Frustrating spins 1/2 and 1 on a tetrahedron with a dangling site on each vertex

Sites 1, 2, 3, 4 have spin s = 1/2; sites 5, 6, 7, 8 have spin s = 1. H = Σ J Sᵢ·Sⱼ over 10 bonds:
J = 2 on 1–2, 1–3, 1–4, 2–6, 3–7, 4–8
J = 1 on 1–5
J = x on 2–3, 2–4, 3–4
As x rises from 0, bound the first point x* at which the ground state's total spin changes.

Bounds are rounded outwards (lower ones down, upper ones up), and the intercepts and slopes of the states' lines are rounded up. Percentages come from the printed bounds.

Write H = A + xB. For x ≤ 0, Lieb–Mattis applies to the sublattices {1,6,7,8} and {2,3,4,5}, of spins 1/2 + 3×1 = 7/2 and 3×1/2 + 1 = 5/2, so S = 1. Let E be the lowest energy with S = 1, and F that of the other 6 sectors. Certified diagonalization (<0.1 s) gives, at x = 0:
S | multiplets | energy ≥ | slope ⟨B⟩ ≤
0 | 30 | −7.726 | 0.108
1 | 72 | −7.960 | 0.305
2 | 76 | −7.695 | 0.288
3 | 52 | −6.952 | 0.381
4 | 24 | −3.827 | 0.690
The 2 sectors left out have energy ≥ −0.534.

Split B into solvable pieces, with S(…) summing spins:
  0.5 S(2,3,4)² ≥ 0.5×(1/2)×(3/2) = 0.375
Subtract the squares' s(s+1) terms, 1.5×0.75 = 1.125. So B ≥ 0.375 − 1.125 = −0.75. By Weyl, F ≥ −7.726 − 0.75x while E's state at x = 0 gives E ≤ −7.959 + 0.305x, so x* ≥ 0.233/1.055 ≥ 0.220.

E and F are concave, so they lie above their chords and below their states' lines ⟨A⟩ + x⟨B⟩. The spin holds while one of E's lines is under F's chords, and has changed once one of F's lines is under E's chords. A coarse scan first finds the spin changed at x = 1.5, so start there.
x = 1.5: E ≥ −7.771 with line −7.67 − 0.066x, and F ≥ −7.812 (S = 0) with line −7.488 − 0.215x.
  −7.959 + 0.305x minus F's chord is −0.233 at 0 and 0.3105 at 1.5, so x* ≥ 1.5×0.233/0.5435 ≥ 0.64.
  −7.488 − 0.215x minus E's chord is 0.472 at 0 and −0.0395 at 1.5, so x* ≤ 1.5×0.472/0.5115 ≤ 1.39.
x = 1: E ≥ −7.77 with line −7.834 + 0.066x, and F ≥ −7.729 (S = 0) with line −7.614 − 0.113x.
  [0, 1] is safe: at worst, at 1, −7.768 < −7.729.
  −7.834 + 0.066x minus F's chord is −0.039 at 1 and 0.077 at 1.5, so x* ≥ 1 + 0.5×0.039/0.116 ≥ 1.16.
  −7.488 − 0.215x minus E's chord is 0.067 at 1 and −0.0395 at 1.5, so x* ≤ 1 + 0.5×0.067/0.1065 ≤ 1.32.
x = 1.2: E ≥ −7.763 with line −7.776 + 0.013x, and F ≥ −7.756 (S = 0) with line −7.568 − 0.155x.
  [1, 1.2] is safe: at worst, at 1.2, −7.760 < −7.756.
  −7.776 + 0.013x minus F's chord is −0.0044 at 1.2 and 0.0555 at 1.5, so x* ≥ 1.2 + 0.3×0.0044/0.0599 ≥ 1.222.
  −7.568 − 0.155x minus E's chord is 0.009 at 1.2 and −0.0295 at 1.5, so x* ≤ 1.2 + 0.3×0.009/0.0385 ≤ 1.271.
x = 1.3: E ≥ −7.763 with line −7.743 − 0.014x, and F ≥ −7.773 (S = 0) with line −7.543 − 0.176x.
  −7.743 − 0.014x minus F's chord is −0.0038 at 1.2 and 0.0118 at 1.3, so x* ≥ 1.2 + 0.1×0.0038/0.0156 ≥ 1.224.
  −7.543 − 0.176x minus E's chord is 0.0088 at 1.2 and −0.0088 at 1.3, so x* ≤ 1.2 + 0.1×0.0088/0.0176 ≤ 1.250.
x = 1.24: E ≥ −7.762 with line −7.7638 + 0.0016x, and F ≥ −7.7619 (S = 0) with line −7.5586 − 0.1638x.
  −7.7638 + 0.0016x minus F's chord is −0.00588 at 1.2 and 0.000084 at 1.24, so x* ≥ 1.2 + 0.04×0.00588/0.005964 ≥ 1.2394.
  −7.5586 − 0.1638x minus E's chord is 0.000288 at 1.24 and −0.00854 at 1.3, so x* ≤ 1.24 + 0.06×0.000288/0.008828 ≤ 1.2420.

So 1.2394 ≤ x* ≤ 1.2420. The width is 0.21% of the lower end, and Weyl's bound reached 18% of that end. To first order in x, S = 0 would cross at (−7.726 + 7.96)/(0.305 − 0.108) ≈ 1.19. Classical spins start to cant near 0.667. Further diagonalization finds a ground state with S = 0 at x = 1.25, 1.5, 2, 3, 5 and 10.